Ground state of a quantum graph with two independent loops and six Dirichlet ends

The wires are AB, AC, BD, BE, DF, DG, DI, FH, FK, HI, IJ, IK, JL, KN, LM, AO, HO, JO, LO, NO, NO of length 1. On each, the Hamiltonian is −d²/dx². At an end marked O, ψ = 0. At the vertices A to N, ψ is continuous and its outgoing slopes add up to zero. Bound the lowest level λ₁.

Bounds are rounded outwards (lower ones down, upper ones up), and the tabulated energies are rounded up. Gaps come from the printed bounds.

The total length is 21, and cutting AC, BE, DG or LM would isolate a part from O, so rearrangement onto an interval with one free end gives λ₁ ≥ π²/1764 ≥ 0.00559.

The torsion function w solves −w″ = 1. Its vertex values, named after the vertices, obey Σ(own − neighbour's)/ℓ = Σℓ/2, summed over a vertex's wires, of lengths ℓ:

6A − 2B − 2C = 3
−2A + 6B − 2D − 2E = 3
−2A + 2C = 1
−B + 4D − F − G − I = 2
−2B + 2E = 1
−2D + 6F − 2H − 2K = 3
−2D + 2G = 1
−2F + 6H − 2I = 3
−D − H + 4I − J − K = 2
−2I + 6J − 2L = 3
−2F − 2I + 6K − 2N = 3
−2J + 6L − 2M = 3
−2L + 2M = 1
−2K + 6N = 3

So (A, B, C, D, E, F, G, H, I, J, K, L, M, N) = (593, 902, 664, 927, 973, 799, 998, 579, 725, 432, 678, 358, 429, 297)/142.

wire | ℓ | w, with x from the first end | maximum | ∫w | ∫w²
AB | 1 | 593/142 + 190x/71 − x²/2 | 6.352 at B | 5.347 | 28.99
AC | 1 | 593/142 + x − x²/2 | 4.676 at C | 4.509 | 20.36
BD | 1 | 451/71 + 48x/71 − x²/2 | 6.581 at x = 48/71 | 6.523 | 42.56
BE | 1 | 451/71 + x − x²/2 | 6.852 at E | 6.685 | 44.72
DF | 1 | 927/142 − 57x/142 − x²/2 | 6.528 at D | 6.161 | 38.02
DG | 1 | 927/142 + x − x²/2 | 7.028 at G | 6.862 | 47.10
DI | 1 | 927/142 − 131x/142 − x²/2 | 6.528 at D | 5.900 | 34.98
FH | 1 | 799/142 − 149x/142 − x²/2 | 5.627 at F | 4.935 | 24.56
FK | 1 | 799/142 − 25x/71 − x²/2 | 5.627 at F | 5.284 | 27.98
HI | 1 | 579/142 + 217x/142 − x²/2 | 5.106 at I | 4.675 | 21.94
IJ | 1 | 725/142 − 111x/71 − x²/2 | 5.106 at I | 4.157 | 17.64
IK | 1 | 725/142 + 12x/71 − x²/2 | 5.120 at x = 12/71 | 5.023 | 25.25
JL | 1 | 216/71 − 3x/142 − x²/2 | 3.042 at J | 2.865 | 8.23
KN | 1 | 339/71 − 155x/71 − x²/2 | 4.775 at K | 3.516 | 12.97
LM | 1 | 179/71 + x − x²/2 | 3.021 at M | 2.854 | 8.17
AO | 1 | 593/142 − 261x/71 − x²/2 | 4.176 at A | 2.171 | 6.17
HO | 1 | 579/142 − 254x/71 − x²/2 | 4.077 at H | 2.122 | 5.89
JO | 1 | 216/71 − 361x/142 − x²/2 | 3.042 at J | 1.604 | 3.35
LO | 1 | 179/71 − 287x/142 − x²/2 | 2.521 at L | 1.344 | 2.34
NO | 1 | 297/142 − 113x/71 − x²/2 | 2.092 at N | 1.129 | 1.64
NO | 1 | 297/142 − 113x/71 − x²/2 | 2.092 at N | 1.129 | 1.64

For a positive function, the least value of −w″/w is a lower bound (Barta), so λ₁ ≥ 1/max w ≥ 0.1422. As a trial state, w gives λ₁ ≤ ∫w/∫w² ≈ 84.80/424.5, at most 0.1998.

Grounding one more vertex (ψ = 0 there) gives a lowest level of at most λ₂. The new torsion function peaks at 5.560 for A, 3.724 for B, 6.321 for C, 5/2 for D, 5.228 for E, 4.502 for F, 4.775 for G, 5.453 for H, 4.503 for I, 6.207 for J, 5.292 for K, 6.712 for L, 6.883 for M and 6.484 for N. With D grounded it has A = 2, B = 2, C = 5/2, E = 5/2, F = 877/490, G = 1/2, H = 849/490, I = 187/98, J = 432/245, K = 1047/490, L = 461/245, M = 1167/490, N = 297/245 and peaks at C and at E, so Barta gives λ₂ ≥ 0.400.

With more digits, the energy of w is 84.799/424.50 ≈ 0.199762, and its variance is 21/424.50 − 0.199762² ≈ 0.009565. Temple's bound is 0.199762 − 0.009565/(0.4 − 0.199762), so λ₁ ≥ 0.1519, above Barta's 0.1422. Each further step solves −v″ = w and replaces w by v. The table gives its energy and variance, and Temple's bound both with λ₂ ≥ 0.4 and with λ₂ ≥ 0.515, which an exact count of levels proves.

step | upper | variance | lower, with 0.4 | with 0.515 | smaller gap/upper | time so far
1 | 0.19977 | 0.009565 | 0.1519 | 0.1694 | 15% | <1 ms
2 | 0.192881 | 0.000254 | 0.19165 | 0.19209 | 0.41% | 4 ms
3 | 0.1923927 | 2.2×10⁻⁵ | 0.192286 | 0.192324 | 0.036% | 7 ms
4 | 0.1923432 | 2.4×10⁻⁶ | 0.1923316 | 0.1923357 | 0.0039% | 10 ms